Casimir bounds for spins 1 on a polyhedron of 4 triangles and 3 quadrilaterals

All 7 sites have spin s = 1. H = Σ J Sᵢ·Sⱼ over 12 bonds:
J = 1 on 1–2, 1–4, 1–7, 2–3, 2–6, 3–4, 3–5, 4–5, 4–7, 5–6, 5–7, 6–7
Bound E₀, the lowest of its 2187 energies, by splitting H into solvable pieces.

Bounds are rounded outwards (lower ones down, upper ones up). Gaps, the slack and its shares come from the printed numbers.

If H is a sum of pieces, E₀ is at least the sum of their lowest eigenvalues. S(A) sums the spins on the sites A, so S(A)² = Σ s(s+1) + 2Σ Sᵢ·Sⱼ. Two such spins of sizes a and b, coupled to c (written a ⊗ b → c), have S(A)·S(B) = [c(c+1) − a(a+1) − b(b+1)]/2. Images are under the 6 symmetries generated by (3 6)(4 7) and (1 3)(5 7).

Minimizing each bond, E₀ ≥ −12×1×(1 + 1) = −24. That would need S₄·S(1,3,5,7) = −4×2 = −8, below its minimum −5.

A star is a site with some of its neighbours. A linear program shares the couplings among stars:
  0.5 S₄·S(1,3,5,7) ≥ −0.5×1×(4 + 1) = −2.5; likewise S₅·S(3,4,6,7) and S₇·S(1,4,5,6)
  0.5 S₁·S(2,4,7) ≥ −0.5×1×(3 + 1) = −2; likewise S₃·S(2,4,5) and S₆·S(2,5,7)
  0.5 S₂·S(1,3,6) ≥ −0.5×1×(3 + 1) = −2
Pairs in several pieces get their full J: 2×0.5 = 1 on 1–2, 1–4, 4–5 (and pairs equivalent by symmetry). So E₀ ≥ −3×2.5 − 3×2 − 2 = −15.5. No weights do better: ⟨Sᵢ·Sⱼ⟩ = −4/3 on 1–2, 1–4, 1–7, 2–3, 2–6, 3–4, 3–5, 5–6, 6–7; −7/6 on 4–5, 4–7, 5–7 obeys all such inequalities at this energy. But it makes S(1,4,7)² = 6 + 2×(−2×4/3 − 7/6) = −5/3, below its minimum 0.

Adding triangles:
  S₂·S(1,3,6) ≥ −1×(3 + 1) = −4
  0.5 S(1,4,7)² ≥ 0; likewise S(3,4,5)² and S(5,6,7)²
Subtract the squares' s(s+1) terms, 4.5×2 = 9. So E₀ ≥ −4 − 9 = −13. Bicliques such as S(1,3)·S(2,4) gain nothing.

S(A)², S(B)² and S(A)·S(B) commute, so mixed pieces are solvable too, bonded or not:
  0.3 S₄·S(1,3,5,7) + 0.075 S(1,3,5,7)² is least at 1 ⊗ 2 → 1: 0.3×(−3) + 0.075×6 = −0.45 [3 images]
  0.45 S₁·S(2,4,7) + 0.075 S(2,4,7)² is least at 1 ⊗ 3 → 2: 0.45×(−4) + 0.075×12 = −0.9 [3 images]
  −0.2 S₁·S(3,5,6) + 0.05 S(3,5,6)² is least at 1 ⊗ 2 → 3: −0.2×2 + 0.05×6 = −0.1 [3 images]
  0.45 S₂·S(1,3,6) + 0.075 S(1,3,6)² is least at 1 ⊗ 3 → 2: 0.45×(−4) + 0.075×12 = −0.9
  −0.2 S₂·S(4,5,7) + 0.05 S(4,5,7)² is least at 1 ⊗ 2 → 3: −0.2×2 + 0.05×6 = −0.1
  −0.1 S₄·S(2,6) + 0.05 S(2,6)² is least at 1 ⊗ 1 → 2: −0.1×1 + 0.05×2 = 0 [3 images]
Pairs in several pieces get their full J: 2×0.45 + 0.1 = 1 on 1–2; 2×0.15 + 0.1 − 2×0.2 = 0 on 1–3; 0.45 + 0.3 + 0.15 + 0.1 = 1 on 1–4; 2×0.15 − 0.1 − 0.2 = 0 on 1–5, 2–4; 2×0.3 + 2×0.15 + 0.1 = 1 on 4–5 (and pairs equivalent by symmetry). Subtract the squares' s(s+1) terms, 2.7×2 = 5.4. So E₀ ≥ −3×0.45 − 3×0.9 − 3×0.1 − 0.9 − 0.1 − 5.4 = −10.75.

Any state's mean energy bounds E₀ from above. A collinear state with 2, 4, 5 down frustrates 1–7, 4–5, 6–7 and gives −9×1 + 3×1 = −6. In a coupled state Sᵢ acts as gᵢS(A) (projection theorem), with g = 1 at first. Joining A to B adds the energy K times the product S(A)·S(B), where K = Σ J gᵢgⱼ over the bonds between them:
  Align S(1,6) to 2: g = 1/2.
  S(1,6) with S₇, 2 ⊗ 1 → 1: product (2 − 6 − 2)/2 = −3, K = 2×1×(1/2) = 1, energy −3; g scales by (6 − 3)/2 = 3/2 and −1/2.
  S₄ with S₅, 1 ⊗ 1 → 1: product (2 − 2 − 2)/2 = −1, K = 1, energy −1; g scales by 1/2 and 1/2.
  S(1,6,7) with S₃, 1 ⊗ 1 → 2: product (6 − 2 − 2)/2 = 1, K = 0, energy 0; g scales by 1/2 and 1/2.
  S₂ with S(4,5), 1 ⊗ 1 → 2: product (6 − 2 − 2)/2 = 1, K = 0, energy 0; g scales by 1/2 and 1/2.
  S(1,3,6,7) with S(2,4,5), 2 ⊗ 2 → 0: product (0 − 6 − 6)/2 = −6, K = 2×1×(3/8)×(1/2) + 2×1×(1/4)×(3/8) + 1×(1/2)×(1/2) + 2×1×(1/4)×(1/2) + 2×1×(−1/4)×(1/4) = 0.9375, energy −5.625.
So E₀ ≤ −3 − 1 − 5.625 = −9.625, with S = 0.

method | certified E₀ | relative gap to −10.255
12 bonds | ≥ −24.000 | 134%
+ 49 stars | ≥ −15.500 | 51%
+ 4 triangles | ≥ −13.000 | 27%
+ 6 bicliques | ≥ −13.000 | 27%
14 pieces as above | ≥ −10.750 | 4.8%
SDP, ⟨O†O⟩ ≥ 0 for O linear in the spins (6 moments, <0.1 s) | ≥ −13.839 | 35%
SDP, O quadratic (56 moments, <0.1 s) | ≥ −10.700 | 4.3%
collinear | ≤ −6.000 | 41%
coupled | ≤ −9.625 | 6.1%
diagonalization (blocks ≤ 105, <0.1 s) | −10.256 to −10.255 | 0

Uncertified ⟨Sᵢ·Sⱼ⟩, averaged over images, in one of the degenerate ground states (coupled state in brackets): −1.234 (−1.250) on 1–2, −1.006 (−0.938) on 1–4, −0.172 (−0.083) on 4–5. The last split's slack, −10.255 + 10.75 = 0.495, divides among its pieces by how far their means in that state (from unrounded correlations) exceed their minima:
piece | mean | minimum | share with images
0.3 S₄·S(1,3,5,7) + 0.075 S(1,3,5,7)² | −0.3886 | −0.45 | 37%
−0.1 S₄·S(2,6) + 0.05 S(2,6)² | 0.041 | 0 | 25%
0.45 S₁·S(2,4,7) + 0.075 S(2,4,7)² | −0.8665 | −0.9 | 20%
−0.2 S₁·S(3,5,6) + 0.05 S(3,5,6)² | −0.078 | −0.1 | 13%
0.45 S₂·S(1,3,6) + 0.075 S(1,3,6)² | −0.888 | −0.9 | 2%
−0.2 S₂·S(4,5,7) + 0.05 S(4,5,7)² | −0.0919 | −0.1 | 2%
Rounding makes the shares total 99%.

Diagonalization finds S = 0 for the ground state. It puts other total spins, led by 1, above −9.525, so at least 0.73 higher.